Ising chain, with J₁, J₃, J₄, K, L and h

An infinite chain has spins σ = ±1. The energy is the sum over i of w = J₁σᵢ₋₁σᵢ + J₃σᵢ₋₃σᵢ + J₄σᵢ₋₄σᵢ + Kσᵢ₋₃σᵢ₋₂σᵢ₋₁σᵢ + Lσᵢ₋₃σᵢ₋₁σᵢ − hσᵢ. Bound the least energy per site, E₀, over all sequences, for (J₁, J₃, J₄, K, L, h) = (1, 4, 2, 2, 1, 1), (3, 6, 5, 3, 4, 16) and (7, 5, 6, 1, 3, 2).

A sequence is a walk v → v′ on 16 states, the last four symbols, and w(x) is the cost of appending x. For any function u, u(v′) − u(v) telescopes, so E₀ ≥ min [w + u(v′) − u(v)] over all steps. Any cycle's mean cost is an upper bound, and the best u reaches the minimum mean cycle.

For (1, 4, 2, 2, 1, 1), no step is cheaper than appending − to ++++, so E₀ ≥ −1 − 4 − 2 − 2 − 1 + 1 = −9. Let fₖ(v) = min [w + fₖ₋₁(v′)], with f₀ = 0, be the least cost of k steps from v.

v | w(+) | w(−) | f₁ | f₂ | f₃ | f₄
++++ | 9 | −9 | −9 | −10 | −15 | −20
+++− | 1 | −1 | −1 | −6 | −11 | −16
++−+ | 5 | −5 | −5 | −6 | −7 | −10
++−− | 5 | −5 | −5 | −10 | −15 | −24
+−++ | −5 | 5 | −5 | −10 | −11 | −16
+−+− | −1 | 1 | −1 | −2 | −5 | −10
+−−+ | −1 | 1 | −1 | −10 | −15 | −16
+−−− | −5 | 5 | −5 | −10 | −19 | −24
−+++ | 5 | −5 | −5 | −6 | −11 | −16
−++− | −3 | 3 | −3 | −8 | −9 | −12
−+−+ | 1 | −1 | −1 | −4 | −9 | −10
−+−− | 1 | −1 | −1 | −6 | −11 | −20
−−++ | −9 | 9 | −9 | −14 | −15 | −20
−−+− | −5 | 5 | −5 | −6 | −9 | −14
−−−+ | −5 | 5 | −5 | −14 | −19 | −20
−−−− | −9 | 9 | −9 | −14 | −23 | −28

Cutting the walk into free pieces of k steps gives E₀ ≥ min fₖ/k = −9, −7, −23/3, −7. Karp's algorithm finds the cycle (+++−−−), which gives E₀ ≤ −5, leaving gaps of 29%, 14%, 19%, 14%. Gaps are relative to the full range of the energy per site, from the minimum to the maximum mean cycle, 14. Take u = min [fₖ + 5k] over k = 0 to 4. Then no excess Δ = w + u(v′) − u(v) + 5 is negative:

v | u | Δ(+) | Δ(−)
++++ | −4 | 14 | 0
+++− | 0 | 6 | 0
++−+ | 0 | 10 | 0
++−− | −4 | 14 | 0
+−++ | 0 | 0 | 10
+−+− | 0 | 4 | 6
+−−+ | 0 | 0 | 6
+−−− | −4 | 0 | 6
−+++ | 0 | 6 | 0
−++− | 0 | 2 | 4
−+−+ | 0 | 6 | 4
−+−− | 0 | 6 | 0
−−++ | −4 | 0 | 18
−−+− | 0 | 0 | 10
−−−+ | −4 | 0 | 14
−−−− | −8 | 0 | 14

Δ vanishes along +−−− → −−−+ → −−++ → −+++ → +++− → ++−− → +−−−, which repeats (+++−−−), so E₀ = (J₁ − 3J₃ − J₄ − K)/3 = −5. No other cycle ties. A cheapest fault, …(+++−−−) ++++−−− (+++−−−)…, pays 6 on −+++ → ++++. Now vary h ≥ 0 alone. As E₀ is concave, certificates at the crossings and limits (not shown) prove the whole table.

a ground state | E₀ | range
(+++−−−) | −5 | 0 ≤ h ≤ 7
(++++−−−) | (−28 − h)/7 | 7 ≤ h ≤ 35/4
(++++−) | −3h/5 | 35/4 ≤ h ≤ 25
(+) | 10 − h | h ≥ 25

For (3, 6, 5, 3, 4, 16), no step is cheaper than appending + to −−++, so E₀ ≥ 3 − 6 − 5 − 3 − 4 − 16 = −31.

v | w(+) | w(−) | f₁ | f₂ | f₃ | f₄ | f₅ | f₆
++++ | 5 | −5 | −5 | −20 | −21 | −42 | −47 | −64
+++− | −15 | 15 | −15 | −16 | −37 | −42 | −59 | −66
++−+ | −1 | 1 | −1 | −22 | −27 | −44 | −51 | −56
++−− | −9 | 9 | −9 | −24 | −55 | −66 | −71 | −80
+−++ | −21 | 21 | −21 | −26 | −31 | −46 | −53 | −68
+−+− | −13 | 13 | −13 | −24 | −45 | −52 | −57 | −70
+−−+ | −15 | 15 | −15 | −46 | −51 | −56 | −71 | −78
+−−− | −19 | 19 | −19 | −44 | −75 | −80 | −85 | −100
−+++ | −5 | 5 | −5 | −10 | −25 | −32 | −47 | −54
−++− | −25 | 25 | −25 | −26 | −47 | −52 | −69 | −76
−+−+ | −11 | 11 | −11 | −32 | −37 | −42 | −57 | −64
−+−− | −19 | 19 | −19 | −34 | −65 | −70 | −75 | −90
−−++ | −31 | 31 | −31 | −36 | −41 | −56 | −63 | −78
−−+− | −23 | 23 | −23 | −34 | −55 | −60 | −65 | −80
−−−+ | −25 | 25 | −25 | −56 | −61 | −66 | −81 | −88
−−−− | −29 | 29 | −29 | −54 | −85 | −90 | −95 | −110

So E₀ ≥ min fₖ/k = −31, −28, −85/3, −45/2, −19, −55/3. Karp's algorithm finds the cycle (++++−+−), which gives E₀ ≤ −69/7, leaving gaps of 54%, 47%, 48%, 33%, 24%, 22%. Gaps are relative to the full range, 272/7. Take u = min [fₖ + (69/7)k] over k = 0 to 6. Then no excess Δ = w + u(v′) − u(v) + 69/7 is negative:

v | u | Δ(+) | Δ(−)
++++ | −34/7 | 104/7 | 0
+++− | −68/7 | 0 | 8
++−+ | −32/7 | 16/7 | 0
++−− | −186/7 | 8/7 | 0
+−++ | −78/7 | 0 | 156/7
+−+− | −108/7 | 0 | 20/7
+−−+ | −184/7 | 0 | 180/7
+−−− | −318/7 | 0 | 132/7
−+++ | 0 | 0 | 36/7
−++− | −138/7 | 0 | 28
−+−+ | −86/7 | 0 | 124/7
−+−− | −248/7 | 0 | 132/7
−−++ | −148/7 | 0 | 296/7
−−+− | −178/7 | 0 | 160/7
−−−+ | −254/7 | 0 | 320/7
−−−− | −388/7 | 0 | 272/7

Δ vanishes along +−+− → −+−+ → +−++ → −+++ → ++++ → +++− → ++−+ → +−+−, which repeats (++++−+−), so E₀ = (−J₁ − J₃ − J₄ − K − L − 3h)/7 = −69/7. No other cycle ties. A cheapest fault, …(++++−+−) ++++−++++−+− (++++−+−)…, pays 16/7 on ++−+ → +−++. Now vary h ≥ 0 alone.

a ground state | E₀ | range
(+++−−−) | −23/3 | 0 ≤ h ≤ 26/3
(++++−+−−) | (−22 − h)/4 | 26/3 ≤ h ≤ 14
(++++−+−) | (−21 − 3h)/7 | 14 ≤ h ≤ 56/3
(++++−) | (1 − 3h)/5 | 56/3 ≤ h ≤ 52
(+) | 21 − h | h ≥ 52

For (7, 5, 6, 1, 3, 2), no step is cheaper than appending − to ++++, so E₀ ≥ −7 − 5 − 6 − 1 − 3 + 2 = −20.

v | w(+) | w(−) | f₁ | f₂ | f₃ | f₄ | f₅ | f₆ | f₇
++++ | 20 | −20 | −20 | −22 | −40 | −44 | −50 | −54 | −68
+++− | −2 | 2 | −2 | −20 | −24 | −30 | −34 | −48 | −54
++−+ | 18 | −18 | −18 | −22 | −28 | −32 | −46 | −52 | −56
++−− | 0 | 0 | 0 | −6 | −20 | −26 | −32 | −38 | −52
+−++ | 2 | −2 | −2 | −16 | −34 | −38 | −44 | −48 | −62
+−+− | −4 | 4 | −4 | −10 | −14 | −28 | −34 | −38 | −44
+−−+ | 4 | −4 | −4 | −20 | −26 | −30 | −36 | −48 | −54
+−−− | −6 | 6 | −6 | −14 | −24 | −32 | −38 | −52 | −58
−+++ | 8 | −8 | −8 | −12 | −28 | −32 | −38 | −42 | −56
−++− | −14 | 14 | −14 | −32 | −36 | −42 | −46 | −60 | −66
−+−+ | 6 | −6 | −6 | −10 | −16 | −28 | −34 | −40 | −44
−+−− | −12 | 12 | −12 | −16 | −32 | −38 | −42 | −48 | −60
−−++ | −10 | 10 | −10 | −18 | −22 | −38 | −42 | −48 | −52
−−+− | −16 | 16 | −16 | −22 | −26 | −32 | −44 | −50 | −56
−−−+ | −8 | 8 | −8 | −18 | −26 | −30 | −46 | −50 | −56
−−−− | −18 | 18 | −18 | −26 | −36 | −44 | −48 | −64 | −68

So E₀ ≥ min fₖ/k = −20, −16, −40/3, −11, −10, −32/3, −68/7. Karp's algorithm finds the cycle (++−+−−+−), which gives E₀ ≤ −7, leaving gaps of 48%, 33%, 23%, 15%, 11%, 14%, 10%. Gaps are relative to the full range, 27. Take u = min [fₖ + 7k] over k = 0 to 7. Then no excess Δ = w + u(v′) − u(v) + 7 is negative:

v | u | Δ(+) | Δ(−)
++++ | −19 | 27 | 0
+++− | −6 | 0 | 12
++−+ | −11 | 23 | 0
++−− | −3 | 4 | 0
+−++ | −13 | 15 | 0
+−+− | 0 | 3 | 0
+−−+ | −6 | 7 | 0
+−−− | −10 | 0 | 1
−+++ | −7 | 3 | 0
−++− | −18 | 0 | 36
−+−+ | 0 | 0 | 1
−+−− | −11 | 0 | 20
−−++ | −10 | 0 | 9
−−+− | −9 | 0 | 21
−−−+ | −11 | 0 | 17
−−−− | −22 | 0 | 25

Δ vanishes along −−+− → −+−+ → +−++ → −++− → ++−+ → +−+− → −+−− → +−−+ → −−+−, which repeats (++−+−−+−), so E₀ = (J₃ − J₁ − 2J₄)/2 = −7. No other cycle ties. A cheapest fault, …(++−+−−+−) +−−+− (++−+−−+−)…, pays 1 on −+−+ → +−+−. Now vary K alone.

a ground state | E₀ | range
(+−) | K − 6 | K ≤ −5/4
(+−+−−) | (K − 35)/5 | −5/4 ≤ K ≤ 0
(++−+−−+−) | −7 | 0 ≤ K ≤ 6
(+++−+−−−) | (−8 − K)/2 | 6 ≤ K ≤ 15
(+++−) | (7 − 2K)/2 | K ≥ 15